10 repelling beads joined by 10 springs

Classical beads a to j move in three dimensions. Each of the springs ab, bc, bg, cd, ce, cf, fg, fj, gh, gi has the energy r²/2, and each of the 45 pairs of beads adds −ln r, r being their distance. Springs can cross. Enclose the lowest energy E₀.

Bounds are rounded outwards (lower ones down, upper ones up), the best c down, and energies in other dimensions up. Unless stated otherwise, gaps come from the printed bounds, and shares of the gap are rounded so that they add up.

For any w > 0, −ln r ≥ m(w) − wr²/2 with m = (1 + ln w)/2, and equality at w = 1/r². Giving each pair a weight w leaves Σ m(w) plus a quadratic form in the positions, with the matrix Ω = L − L(w), where L is the springs' graph Laplacian and L(w) that of the weights. So Ω ⪰ 0 proves E₀ ≥ Σ m(w).

Equal weights. The degrees are 1, 3, 4, 1, 1, 3, 4, 1, 1, 1, and det(λ − L) = λ(λ − 1)²(λ² − 4λ + 2)(λ² − 5λ + 2)(λ³ − 9λ² + 20λ − 10). Its lowest nonzero root, 0.4384, must cover the eigenvalue 10w of L(w), so w = 0.04384 and E₀ ≥ −47.87.

Paths. There are 10, 16, 14, 5 pairs at graph distances D = 1, 2, 3, 4. Try w = c/D². By Cauchy–Schwarz a pair's r² is at most D times the sum of r² along a shortest path, so it loads each spring there by c/D, shared equally among such paths. The loads, divided by c, are
bc bg cf fg: 1 + 4/2 + 5/3 + (5/2)/4 = 5.2917
cd ce gh gi: 1 + 3/2 + 3/3 + 2/4 = 4
ab fj: 1 + 2/2 + 5/3 + 1/4 = 3.9167
Loads up to 1 keep Ω ⪰ 0, so c ≈ 0.1890. The unrounded c gives m ≈ −0.3331, −1.0262, −1.4317, −1.7194 and E₀ ≥ −48.40. Testing Ω directly allows c = 0.2656, for −40.74.

Free weights. E is convex in the Gram matrix of the beads, so its minimum in 9 dimensions is easy to find, and its unrounded distances give the best w, here rounded down.
pairs | D | r | w | m | r in 3D
ab fj | 1 | 1.881 | 0.282 | −0.1329 | 1.88
bc bg cf fg | 1 | 2.399 | 0.173 | −0.3772 | 2.40
cd ce gh gi | 1 | 1.930 | 0.268 | −0.1584 | 1.93
ac ag cj gj | 2 | 3.805 | 0.069 | −0.8368 | 3.80
bd be bh bi df ef fh fi | 2 | 3.981 | 0.0631 | −0.8815 | 3.98
bf | 2 | 2.755 | 0.131 | −0.5163 | 2.75
cg | 2 | 3.928 | 0.0648 | −0.8682 | 3.93
de hi | 2 | 2.096 | 0.227 | −0.2414 | 2.09
ad ae ah ai dj ej hj ij | 3 | 4.957 | 0.0407 | −1.1008 | 4.96
af bj | 3 | 4.636 | 0.0465 | −1.0342 | 4.64
ch ci dg eg | 3 | 5.647 | 0.0313 | −1.2321 | 5.65
aj | 4 | 6.518 | 0.0235 | −1.3754 | 6.52
dh di eh ei | 4 | 7.321 | 0.0186 | −1.4923 | 7.17–7.47
Ω has the diagonal 0.347, 1.942, 2.853, 0.229, 0.229, 1.942, 2.853, 0.229, 0.229, 0.347, and exact elimination finds only the positive pivots 0.347, 0.457, 1.81, 0.03, 0.004, 0.764, 0.02, 0.001, 0.0009. So E₀ ≥ −37.823. Weights of 14 digits (<0.01 s) give −37.7892, and with the best of 150 descents in 3D,
−37.7892 ≤ E₀ ≤ −37.7874.

Relative to the spring energy, which the virial theorem fixes at 22.5, the gap is 45% with equal weights, 47% with paths, 13% with the best c and 0.0080% with free weights. The relaxed optimum spans 4 dimensions (numerically), with Σx² = 59.1, 25.0, 2.20, 2.20 along its principal axes. The trial has Σx² = 59.2, 25.0, 4.38. Of the gap, from unrounded values, under 0.1% is the quadratic form Ω, and the tangents lose over 99.9%, led by the row of dh (99.7%). The best energies found in 1D (−27.5233) and in 2D (−37.5870) obey the same bound.